A stack of five layers of electrons

Fermions with the Coulomb interaction fill parallel planes, each with density 1/(πr_s²) and a neutralizing background in that plane, with no tunnelling. In Hartree units, we bound the ground-state energy per particle, ε, for d = 0.6, 0.8 and 2.

Layer | Height z | Charge | r_s | Flavours | Principal masses
1 | 0 | −1 | 0.8 | 2 | 5
2 | d | −1 | 1.5 | 6 | 1, 9
3 | 2d | −1 | 2 | 6 | 1
4 | 4d | −1 | 1 | 6 | 1, 4
5 | 6d | −1 | 0.8 | 4 | 5, 20

Bounds on ε are rounded outwards (lower ones down, upper ones up). Gaps and the trial's gain come from the printed numbers.

A layer with ν flavours has kinetic energy at least t = 1/(ν m r_s²), and its Fermi sea has the exchange energy −8/(3π√ν r_s), with m the masses' geometric mean and exchange reduced by the ellipse. From above, each layer is independently a sea, a polarized sea or a crystal (a polarized determinant of Gaussians on a triangular lattice). Let x be its share of the particles.

Layer | Share x | t | Exchange | Best state | Kinetic | Potential
1 | 225/694 | 0.156250 | −0.750 | crystal | 0.3936 | −1.1459
2 | 64/694 | 0.024691 | −0.215 | polarized | 0.1481 | −0.5259
3 | 36/694 | 0.041667 | −0.173 | polarized | 0.2500 | −0.4244
4 | 144/694 | 0.083333 | −0.336 | polarized | 0.5000 | −0.8240
5 | 225/694 | 0.039062 | −0.515 | crystal | 0.2477 | −1.1478
So Σxt = 0.0851 and ε ≤ −0.646.

From below (Onsager, Lieb–Narnhofer), smear each charge of layer i, and its background, over a ball of radius Rᵢ, and let zᵢⱼ be the layers' distances. By Newton's theorem that can only lower repulsion. The smeared energy is positive, once the self-energies 3x/(5R) are added. A sheet's potential is −2πn|z|, so unsmearing the backgrounds costs xᵢ⟨|zᵢⱼ + h − h′| − zᵢⱼ⟩/r_s,j² for each ordered pair of layers, h and h′ being heights in their balls. Within a layer that's 18xR/(35r_s²). For hollow shells 3/5 and 18/35 become 1/2 and 2/3.

d = 0.6 | 1 | 2 | 3 | 4 | 5
R | 0.8 | 0.89 | 1.11 | 0.99 | 0.84
R/r_s | 1.0 | 0.59 | 0.56 | 0.99 | 1.1
self-energy | 0.2432 | 0.0622 | 0.0280 | 0.1258 | 0.2316
own background | 0.2084 | 0.0188 | 0.0074 | 0.1056 | 0.2188
The overlap 1–2 (0.8 + 0.89 > 0.6) costs 0.0200, 2–3 (0.89 + 1.11 > 0.6) costs 0.0055, 4–5 (0.99 + 0.84 > 1.2) costs 0.0027, 3–4 (1.11 + 0.99 > 1.2) costs 0.0014 and 1–3 (0.8 + 1.11 > 1.2) costs 0.0011. The remaining overlap 2–4 costs less than 0.0001. So ε ≥ 0.0851 − 0.6908 − 0.5590 − 0.0308, which certifies −1.196.

d = 0.8 | 1 | 2 | 3 | 4 | 5
R | 0.82 | 0.99 | 1.32 | 1.06 | 0.86
R/r_s | 1.0 | 0.66 | 0.66 | 1.1 | 1.1
self-energy | 0.2372 | 0.0559 | 0.0236 | 0.1174 | 0.2262
own background | 0.2136 | 0.0209 | 0.0088 | 0.1131 | 0.2241
The overlap 1–2 (0.82 + 0.99 > 0.8) costs 0.0113, 2–3 (0.99 + 1.32 > 0.8) costs 0.0047, 3–4 (1.32 + 1.06 > 1.6) costs 0.0005 and 1–3 (0.82 + 1.32 > 1.6) costs 0.0002. The remaining overlap 4–5 costs less than 0.0001. So ε ≥ 0.0851 − 0.6603 − 0.5805 − 0.0168, which certifies −1.173.

d = 2 | 1 | 2 | 3 | 4 | 5
R | 0.86 | 1.53 | 1.89 | 1.08 | 0.86
R/r_s | 1.1 | 1.0 | 0.95 | 1.1 | 1.1
self-energy | 0.2262 | 0.0362 | 0.0165 | 0.1153 | 0.2262
own background | 0.2241 | 0.0323 | 0.0126 | 0.1152 | 0.2241
The overlap 2–3 (1.53 + 1.89 > 2) costs 0.0009. The remaining overlap 1–2 costs less than 0.0001. So ε ≥ 0.0851 − 0.6204 − 0.6083 − 0.0010, which certifies −1.145.

ε ≥ | d = 0.6 | d = 0.8 | d = 2
equal shells | −1.255 (R = 0.7) | −1.236 (R = 0.73) | −1.219 (R = 0.77)
unequal shells | −1.247 | −1.223 | −1.193
unequal balls | −1.196 | −1.173 | −1.145
best gap/0.731, the trial's gain over Σxt | 75% | 72% | 68%